Exactly solvable pieces for the spin-1/2 Heisenberg model on a bond-depleted triangular lattice, J = (1, 2/3, −1)

Spins 1/2 sit on an infinite triangular lattice with 1/3 of its bonds removed. Its 2D cell has four sites (A1, A2, B1, B2), and B1(1,0) is B1 shifted by (1,0) cells. Each cell's eight bonds form three symmetry classes:
class 1, J₁ = 1: A1–B2, A2–B1 (making dimers)
class 2, J₂ = 2/3: A1–B1, A1–B1(1,0), A2–B2, A2–B2(−1,0) (making chains)
class 3, J₃ = −1: A1–A2(0,−1), A1–A2(1,−1) (making chains)
H = Σ J Sᵢ·Sⱼ counts each bond once, with ħ = 1. Bound the ground-state energy per site, e.

Decimal bounds are rounded outwards (lower ones down, upper ones up). Gaps and percentages come from the printed numbers.

Let cₖ be the mean of ⟨S·S⟩ over class k. The classes have 1/2, 1 and 1/2 bonds per site, so e = (1/2)c₁ + (2/3)c₂ − (1/2)c₃. An operator inequality on a small piece, averaged over its symmetry copies, constrains c₁, c₂ and c₃ in any state. Minimizing e under such constraints gives a lower bound. A piece's sites are numbered as listed, and a sum of spins shares its letter with its quantum number.

Single bonds allow −3/4 ≤ c₁, c₂, c₃ ≤ 1/4, so e ≥ −1, with the optimum c = (−3/4, −3/4, 1/4).

Stars.
(a) On the two-arm star {A1, B1, B2}, K = S₂+S₃ and T = S₁+K give S₁·K = (1/2)T(T+1) − (1/2)K(K+1) − 3/8, with minimum −1 at (K, T) = (1, 1/2) (next 0 at (0, 1/2), then 1/2 at (1, 3/2)). Its bonds 1–3 (class 1) and 1–2 (class 2) give c₁ + c₂ ≥ −1, which the last optimum's −3/2 violates.
(b) On the three-arm star {A1, B1, B2, B1(1,0)}, K = S₂+S₃+S₄ and T = S₁+K give S₁·K = (1/2)T(T+1) − (1/2)K(K+1) − 3/8, with minimum −5/4 at (K, T) = (3/2, 1) (next −3/4 at (1/2, 0), then 1/4 at (1/2, 1)). Its bonds 1–3 (class 1) and 1–2, 1–4 (class 2) give c₁ + 2c₂ ≥ −5/4, which the last optimum's −9/4 violates.
By c₃ ≤ 1/4, (a) and (b), e = (1/2)(−c₃) + (1/3)(c₁ + c₂) + (1/6)(c₁ + 2c₂) ≥ −1/8 − 1/3 − 5/24 = −2/3, now at c = (−3/4, −1/4, 1/4).

Complete multipartite pieces.
(c) On the square {A1, A2, B1, B2} (opposite corners first), K = S₁+S₂, L = S₃+S₄ and T = K+L give K·L = (1/2)T(T+1) − (1/2)L(L+1) − (1/2)K(K+1), with minimum −2 at (K, L, T) = (1, 1, 0) (next −1 at (1, 1, 1)). Its bonds 1–4, 2–3 (class 1) and 1–3, 2–4 (class 2) give 2c₁ + 2c₂ ≥ −2, which the last optimum's −2 just meets.
They gain nothing, as c = (−3/4, −1/4, 1/4) still satisfies both inequalities kept for these pieces. The other is 2c₂ + 2c₃ ≥ −2, from equal weights on the square {A1, A1(1,0), B1(1,0), A2(1,−1)} (opposite corners first).

Trial states give upper bounds.
Put B1 and B2 down and A1 and A2 up in every cell. Then 2 of 2, 4 of 4 and 0 of 2 bonds are antiparallel, so c = (−1/4, −1/4, 1/4) and e ≤ −5/12 < −0.4166.
On each antiparallel bond, with i up and j down, now apply exp(−2iθ SˣᵢSʸⱼ), and write s = sin θ, u = cos θ. These gates commute, and a partner of spin S shortens a site's mean spin by u^(2S). Summing 2S over a site's partners gives m = 3. With g = uᵐ⁻¹, a gated bond's ⟨S·S⟩ is multiplied by gᵢgⱼ + s(gᵢ + gⱼ), and any other's by u^(2S) for each partner that its ends don't share:
  c₁ = −(1/4)u⁴ − (1/2)su²
  c₂ = −(1/4)u⁴ − (1/2)su²
  c₃ = (1/4)u⁶
At s = 0.27, c ≈ (−0.34004, −0.34004, 0.19921) and e ≤ −0.4963.
Or isolate the bonds {A1, B2} and {A2, B1}, repeated in every cell. Rotation-averaged ground states make all other bonds vanish. So e ≤ (−2 × 3/4)/4 = −3/8 = −0.375.

Each row keeps the pieces above it, except in the last column. Gaps run from the exact fractions above to the −0.4963 of the gated state, relative to its magnitude.
pieces added | inequalities kept for these pieces (the strongest for each left side) | e ≥ | gap | e ≥ from these and single bonds
single bonds | 6 | −1.0000 | 101% | −1.0000
stars | 13 | −0.6667 | 34% | −0.6667
complete multipartite pieces | 2 | −0.6667 | 34% | −0.7500
The last column also rests on:
  for complete multipartite pieces, e = (1/6)c₂ + (1/2)(−c₃) + (1/4)(2c₁ + 2c₂) ≥ −1/8 − 1/8 − 1/2 = −3/4
Of the inequalities kept in all rows together, eleven aren't printed above, as no bound in the table needs them.

So −0.6667 ≤ e ≤ −0.4963. The gated state leaves slack 0.0508 in c₃ ≤ 1/4, 0.3199 in (a) and 0.2299 in (b). Multiplied by 1/2, 1/3 and 1/6, that is 15%, 63% and 22% of the gap of 0.1704. With e ≤ −0.4963, single bonds and the lettered inequalities force c₂ ≤ 0.006; c₃ ≥ −0.091.

Varying J₂ alone also uses:
  2c₂ ≥ −1, from equal weights on the two-arm star {A1, B1, B1(1,0)}
The bound is then a broken line:
J₂ | optimal c | e ≥
0 to 1 | (−3/4, −1/4, 1/4) | −1/2 − (1/4)J₂
1 to 2 | (−1/4, −1/2, 1/4) | −1/4 − (1/2)J₂